A one-dimensional mixture of three Bose gases and one Fermi gas with contact repulsion

Spinless particles fill an infinite line, with ħ = 1, total density 1 and pair potentials λc δ(x − x′). We bound the ground-state energy per particle, E, at λ = 0.05, 0.1, 0.5 and 10.

Species | Density | Mass | c with A | c with B | c with C | c with D
A (boson) | 0.1 | 1 | 2 | 2 | 0 | 0
B (boson) | 0.4 | 1.25 | 2 | 3 | 1 | 0
C (boson) | 0.1 | 1 | 0 | 1 | 4 | 1
D (fermion) | 0.4 | 1 | 0 | 0 | 1 | –

Bounds on E and e(γ) are rounded outwards (lower ones down, upper ones up). Gaps come from the printed numbers.

A Lieb–Liniger gas of density n, inverse mass μ and coupling g has the energy density μn³e(γ)/2, with γ = g/(μn). Here e rises from γ at weak coupling to π²/3, and is enclosed from its integral equation, at the unrounded γ. The lowest state of any symmetry is bosonic, so this is a lower bound for any set of species that share μ and g. Split H into such pieces, where the μ's of those that hold a species add to at most its 1/mass, and the g's of those that hold a pair to at most its λc. The pieces' energies add to a lower bound. Like fermions never meet, so their coupling counts as ∞.

λ | Piece | n | μ | g | γ | e(γ) ≥ | Energy
0.05 | AB | 0.5 | 0.54 | 0.1 | 0.370 | 0.28352 | 0.009569
0.05 | BC | 0.5 | 0.256 | 0.05 | 0.391 | 0.29681 | 0.004749
0.05 | CD | 0.5 | 0.0095 | 0.05 | 10.5 | 2.3466 | 0.001393
0.05 | C | 0.1 | 0.7345 | 0.1 | 1.36 | 0.80443 | 0.000295
0.05 | D | 0.4 | 0.9905 | ∞ | ∞ | 3.2898 | 0.104274
So E ≥ 0.12028.
0.1 | AB | 0.5 | 0.54 | 0.2 | 0.741 | 0.5051 | 0.01705
0.1 | BC | 0.5 | 0.258 | 0.1 | 0.775 | 0.5238 | 0.00845
0.1 | CD | 0.5 | 0.018 | 0.1 | 11.1 | 2.383 | 0.00268
0.1 | C | 0.1 | 0.724 | 0.2 | 2.76 | 1.287 | 0.00047
0.1 | D | 0.4 | 0.982 | ∞ | ∞ | 3.289 | 0.10335
So E ≥ 0.1320.
0.5 | AB | 0.5 | 0.53 | 1 | 3.77 | 1.5366 | 0.05090
0.5 | BC | 0.5 | 0.266 | 0.5 | 3.76 | 1.5335 | 0.02549
0.5 | CD | 0.5 | 0.089 | 0.5 | 11.2 | 2.3911 | 0.01330
0.5 | C | 0.1 | 0.645 | 1 | 15.5 | 2.5908 | 0.00084
0.5 | D | 0.4 | 0.911 | ∞ | ∞ | 3.2898 | 0.09590
So E ≥ 0.1864.
10 | AB | 0.5 | 0.8 | 19.9 | 49.8 | 3.040 | 0.1520
10 | CD | 0.5 | 1 | 10 | 20.0 | 2.724 | 0.1703
10 | A | 0.1 | 0.2 | 0.1 | 5.00 | 1.768 | 0.0002
So E ≥ 0.322. Unused coupling: AB 0.1, BB 10.1, BC 10, CC 30.

From above, a group of species shares one Lieb–Liniger wavefunction, with μ averaged over its particles and g over its pairs. Groups that overlap are independent, and add the mean field λc n n′ for each two of their species. Separate domains divide the line; n is then the density inside one, and its energy is weighted by its share.

λ | Group | Domain (share) | n | μ | g | γ | e(γ) ≤ | Energy
0.05 | AB | 1 (1) | 0.5 | 0.84 | 0.132 | 0.314 | 0.245878 | 0.0129086
0.05 | C | 1 (1) | 0.1 | 1 | 0.2 | 2.00 | 1.05034 | 0.0005252
0.05 | D | 1 (1) | 0.4 | 1 | ∞ | ∞ | 3.28987 | 0.1052758
Mean field adds 0.0040000, so E ≤ 0.12271.
0.1 | AB | 1 (1) | 0.5 | 0.84 | 0.264 | 0.629 | 0.4424 | 0.02323
0.1 | C | 1 (1) | 0.1 | 1 | 0.4 | 4.00 | 1.585 | 0.00079
0.1 | D | 1 (1) | 0.4 | 1 | ∞ | ∞ | 3.290 | 0.10528
Mean field adds 0.00800, so E ≤ 0.1373.
0.5 | AB | 1 (1) | 0.5 | 0.84 | 1.32 | 3.14 | 1.389 | 0.07292
0.5 | C | 1 (1) | 0.1 | 1 | 2 | 20.0 | 2.725 | 0.00136
0.5 | D | 1 (1) | 0.4 | 1 | ∞ | ∞ | 3.290 | 0.10528
Mean field adds 0.04000, so E ≤ 0.2196.
10 | A | 1 (0.2) | 0.5 | 1 | 20 | 40.0 | 2.985 | 0.0373
10 | C | 1 (0.2) | 0.5 | 1 | 40 | 80.0 | 3.132 | 0.0392
10 | B | 2 (0.8) | 0.5 | 0.8 | 30 | 75.0 | 3.122 | 0.1249
10 | D | 2 (0.8) | 0.5 | 1 | ∞ | ∞ | 3.290 | 0.1645
So E ≤ 0.366.

Method | λ = 0.05 | λ = 0.1 | λ = 0.5 | λ = 10
E ≥, pieces of one species (0.03 s per λ) | 0.11499 | 0.1221 | 0.1517 | 0.189
E ≥, pieces of up to two species (0.07 s) | 0.12028 | 0.1320 | 0.1864 | 0.322
E ≥, pieces of up to three species (0.07 s) | 0.12028 | 0.1320 | 0.1864 | 0.322
E ≥, pieces of up to four species (0.07 s) | 0.12028 | 0.1320 | 0.1864 | 0.322
E ≤, all independent | 0.12300 | 0.1382 | 0.2318 | 1.790
E ≤, one group | 1.51334 | 1.5134 | 1.5134 | 1.514
E ≤, all apart | 0.28182 | 0.3631 | 0.6983 | 1.406
E ≤, best grouping | 0.12271 | 0.1373 | 0.2196 | 0.366
best gap/upper bound | 2.0% | 3.9% | 15% | 12%